The hyperfine ground state of a donor with 87 nuclei

A spin 1/2, S₁, has H = Σ A S₁·I (model values, MHz) with 1 × ⁷⁵As (I = 3/2, A = 60), 2 × ²⁹Si (I = 1/2, A = 50), 12 × ²⁹Si (I = 1/2, A = 30), 12 × ²⁹Si (I = 1/2, A = 24), 12 × ²⁹Si (I = 1/2, A = 12), 24 × ²⁹Si (I = 1/2, A = 8) and 24 × ²⁹Si (I = 1/2, A = 1). Bound the lowest energy E₀.

Bounds are rounded outwards (lower ones down, upper ones up), term by term in the sums for δ. Errors come from the printed bounds.

E₀ is at least the sum of the minima of H's parts, and for spins a ≤ b a dot product lies between −a(b+1) and ab. Nucleus by nucleus, E₀ ≥ −60×(1/2)×(3/2 + 1) − 2×50×(1/2)×(1/2 + 1) − 12×30×(1/2)×(1/2 + 1) − 12×24×(1/2)×(1/2 + 1) − 12×12×(1/2)×(1/2 + 1) − 24×8×(1/2)×(1/2 + 1) − 24×1×(1/2)×(1/2 + 1) = −906.

Call the groups' total spins S₂ to S₈. A star of bonds has no sign problem, so by Perron–Frobenius the ground state has each at its largest size, K = 3/2 for S₂, 2×1/2 = 1 for S₃, 12×1/2 = 6 for S₄, 12×1/2 = 6 for S₅, 12×1/2 = 6 for S₆, 24×1/2 = 12 for S₇ and 24×1/2 = 12 for S₈. Lieb–Mattis gives its total spin, S = |3/2 + 1 + 6 + 6 + 6 + 12 + 12 − 1/2| = 44. The collinear state gives E₀ ≤ −(1/2)×(60×3/2 + 50×1 + 30×6 + 24×6 + 12×6 + 8×12 + 1×12) = −322, and group by group E₀ ≥ −60×(1/2)×(3/2 + 1) − 50×(1/2)×(1 + 1) − 30×(1/2)×(6 + 1) − 24×(1/2)×(6 + 1) − 12×(1/2)×(6 + 1) − 8×(1/2)×(12 + 1) − 1×(1/2)×(12 + 1) = −414.5.

Slice the couplings into nested layers, each with one coupling to a sum of spins S(…):
  10 S₁·S₂ ≥ −10×(1/2)×(3/2 + 1) = −12.5
  20 S₁·S(2,3) ≥ −20×(1/2)×(5/2 + 1) = −35
  6 S₁·S(2,3,4) ≥ −6×(1/2)×(17/2 + 1) = −28.5
  12 S₁·S(2,3,4,5) ≥ −12×(1/2)×(29/2 + 1) = −93
  4 S₁·S(2…6) ≥ −4×(1/2)×(41/2 + 1) = −43
  7 S₁·S(2…7) ≥ −7×(1/2)×(65/2 + 1) = −117.25
  S₁·S(2…8) ≥ −1×(1/2)×(89/2 + 1) = −22.75
So E₀ ≥ −352.

For spin 1/2 and A > 0 the ground state has every group up and the central spin down, mixed with single flip-flops. Its energy is −ΣAK/2 − δ, where the secular equation reads δ = Σ A²K/(2ΣAK + 2δ − A). Here 2ΣAK = 1288 and A²K = 60²×3/2 = 5400, 50²×1 = 2500, 30²×6 = 5400, 24²×6 = 3456, 12²×6 = 864, 8²×12 = 768, 1²×12 = 12. The right side falls with δ, so upper and lower bounds alternate, starting from half the largest A:
  δ ≤ 30 gives δ ≥ 5400/1288 + 2500/1298 + 5400/1318 + 3456/1324 + 864/1336 + 768/1340 + 12/1347 ≥ 4.19 + 1.92 + 4.09 + 2.61 + 0.64 + 0.57 + 0.008 = 14.028
  δ ≥ 14.028 gives δ ≤ 5400/1256.056 + 2500/1266.056 + 5400/1286.056 + 3456/1292.056 + 864/1304.056 + 768/1308.056 + 12/1315.056 ≤ 4.3 + 1.98 + 4.2 + 2.68 + 0.67 + 0.59 + 0.01 = 14.43
  δ ≤ 14.43 gives δ ≥ 5400/1256.86 + 2500/1266.86 + 5400/1286.86 + 3456/1292.86 + 864/1304.86 + 768/1308.86 + 12/1315.86 ≥ 4.296 + 1.973 + 4.196 + 2.673 + 0.662 + 0.586 + 0.009 = 14.395
  δ ≥ 14.395 gives δ ≤ 5400/1256.79 + 2500/1266.79 + 5400/1286.79 + 3456/1292.79 + 864/1304.79 + 768/1308.79 + 12/1315.79 ≤ 4.297 + 1.974 + 4.197 + 2.674 + 0.663 + 0.587 + 0.01 = 14.402
So E₀ ≥ −(1288/4 + 14.402) = −336.402, and E₀ ≤ −336.395.

From above, couple spins of sizes a and b to c (a ⊗ b → c), step by step. In a coupled state Sᵢ acts as gᵢS(X) (projection theorem), with g = 1 at first. Joining X to Y adds the energy G times the product S(X)·S(Y), where G = Σ A gᵢgⱼ over the bonds between them:
  Align S(2…6) to 41/2: g = 2/41 for spin 1, 3/41 for spin 3/2 and 12/41 for spin 6.
  Align S(7,8) to 24: g = 1/2.
  S₁ with S(2…6), 1/2 ⊗ 41/2 → 20: product (420 − 0.75 − 440.75)/2 = −10.75, G = 60×(3/41) + 50×(2/41) + 30×(12/41) + 24×(12/41) + 12×(12/41) = 1072/41, energy −11524/41; g scales by (0.75 − 10.75)/420 = −1/42 and 43/42.
  S(1…6) with S(7,8), 20 ⊗ 24 → 44: product (1980 − 420 − 600)/2 = 480, G = 8×(−1/42)×(1/2) + 1×(−1/42)×(1/2) = −3/28, energy −360/7.
So E₀ ≤ −11524/41 − 360/7 < −332.50, with S = 44.

Diagonalizing 8 states certifies −336.3980 ≤ E₀ ≤ −336.3979 MHz. Measured from the upper end, and relative to the 14.3979 that it gains below the collinear state, the errors are 3956% for nuclei, 542% for groups, 108% for layers, 0.028% for δ's lower bound on E₀ and 27% for the coupled state. At total Sᶻ = 44, ⟨Sᶻ⟩ ≈ −0.478 for S₁, 1.493 for S₂, 0.997 for S₃, 5.994 for S₄, 5.996 for S₅, 5.999 for S₆, 11.999 for S₇ and 12.000 for S₈.